Bose–Hubbard model on the body-centred cubic lattice at filling 3/2

Each site of the infinite body-centred cubic lattice holds any number of bosons, n = b†b. A site has 8 neighbours.
H = −Σ_⟨ij⟩ K_ij + Σ u_i, with K_ij = b_i†b_j + h.c. and u = 4n(n − 1).
Bound e, the lowest energy per site at mean density ⟨n⟩ = 3/2.

Bounds and percentage ranges are rounded outwards (lower ends down, upper ends up). Gaps and other percentages come from the printed numbers.

Anderson's bound writes H as a sum of overlapping cluster Hamiltonians h, each at least its lowest level. Single bonds need no chemical potential here. Each h conserves N = Σ n, so small N can be diagonalized (levels at or near the minimum are rounded down, to certified floors). For the tail of large N, h is bounded by a sum of one-site floors, since ±K_ij ≤ n_i + n_j.
A bond has h = −K₁₂ + (1/8)(u₁ + u₂). On |2, 1⟩, |3, 0⟩ (symmetrized) it is [−1, −√3; −√3, 3]. For N = 0…4 the lowest levels are 0, −1, −1.562, −1.6458, −1.247. For whole n the floor is 0.5n² − 1.5n ≥ n − 3 on each end, so h ≥ N − 6, which is at least −1 from N = 5 on. So e ≥ 4 × (−1.6458) ≥ −6.584.

For the star of bonds around a site, let h be 0.55u − 1.31n at the centre, plus the mean of 0.45u − 0.51n − 4K over its 8 neighbours. For N = 0…17 the lowest levels are 0, −2.232, −3.367, −4.261, −5.008, −5.646, −6.192, −6.658, −7.05, −7.372, −7.627, −7.817, −7.943, −8.0053, −8.0055, −7.944, −7.822, −7.639, and none is below −7.397 from there to N = 27. For whole n the floor is 2.2n² − 7.51n ≥ 0.7n − 7.62 on the centre and 0.225n² − 0.78875n ≥ 0.7n − 2.44125 on each of 8 tips, so h ≥ 0.7N − 27.15, which is at least −7.55 from N = 28 on. The stars add up to H with u replaced by u − 1.82n, so e ≥ 2.73 − 8.0055 ≥ −5.276.

Trial states bound e from above. The best Gutzwiller product of one-site states that was found has probabilities P(0), P(1), … ≈ 0.104, 0.421, 0.360, 0.102, 0.012, 0.001, <0.001, … with |⟨b⟩| = 1.17. From its unrounded amplitudes, on-site energy 5.979 and hopping −10.941 give e ≤ −4.962. Products of clusters of 2 sites, holding 1/8 of the bonds, give −4.971. Those of 4 sites, holding 1/4 of the bonds, give −4.980.

In the table, a cluster's bonds first have equal weights within a class, each with its share of its ends. Then each u, n and bond gets its own weight. The chemical potential is optimized for every entry. Sectors up to the listed N are certified one by one, on symmetric states, which hold the lowest level by Perron–Frobenius. Gaps from the reweighted bounds to −4.980 are relative to T = 10.9, the size of the hopping energy in the cluster product.
clusters | sites | N ≤ | states in the largest sector | e ≥ (equal) | e ≥ (reweighted) | gap | seconds
bonds | 2 | 24 | 13 | −6.584 | −6.584 | 15% | 0.09
4-rings | 4, 4 | 10 | 47 | −5.760 | −5.760 | 7.2% | 0.2
stars | 9 | 27 | 8859 | −5.281 | −5.276 | 2.7% | 3

Once averaged over the lattice's symmetries, a state has the same ⟨n⟩, ⟨u⟩ and ⟨K⟩ throughout each class, and reweighting exploits that. The optimum of the equally weighted stars has these uncertified averages:
part | averages | its best share of the class's u or K
α: 1 site of degree 8 | ⟨n⟩ = 1.50, ⟨u⟩ = 5.93 | 0.55
β: 8 sites of degree 1 | ⟨n⟩ = 1.50, ⟨u⟩ = 5.65 | 0.45
8 bonds α–β | ⟨K⟩ = 2.77 | 1.00
After reweighting, ⟨u⟩ = 5.79 on sites and ⟨K⟩ = 2.77 on bonds. Leaving the weights of n or of u unoptimized gives −5.280 or −5.281. With all weights free, also making equivalent sites agree on every P(n) up to n = 5 adds nothing visible. At the reweighted optimum (−5.276) the 9-site cluster has N = 13 and 14 with weights 0.50 and 0.50, and P(n) ≈ 0.096, 0.426, 0.371, 0.097, 0.010, <0.001, … on a site of degree 8, against 0.103, 0.422, 0.361, 0.101, 0.012, 0.001, <0.001, … in the cluster product. Thus −5.276 ≤ e ≤ −4.980, and the Gutzwiller bound is too high by 0.16% to 2.9% of T.

With the hopping scaled by s, using reweighted 4-rings:
s | e ≥ | Gutzwiller e ≤ | its largest |⟨b⟩|
1/4 | 2.106 | 2.484 | 0.99
1/2 | −0.326 | 0.259 | 1.10
3/4 | −2.987 | −2.276 | 1.15
5/4 | −8.598 | −7.733 | 1.18
3/2 | −11.474 | −10.556 | 1.19
2 | −17.298 | −16.300 | 1.20
As e is concave in s, the true hopping energy at s = 1 is at least (−17.298 + 4.98)/1 = −12.318 and at most (−4.98 − 2.106)/0.75 = −9.448.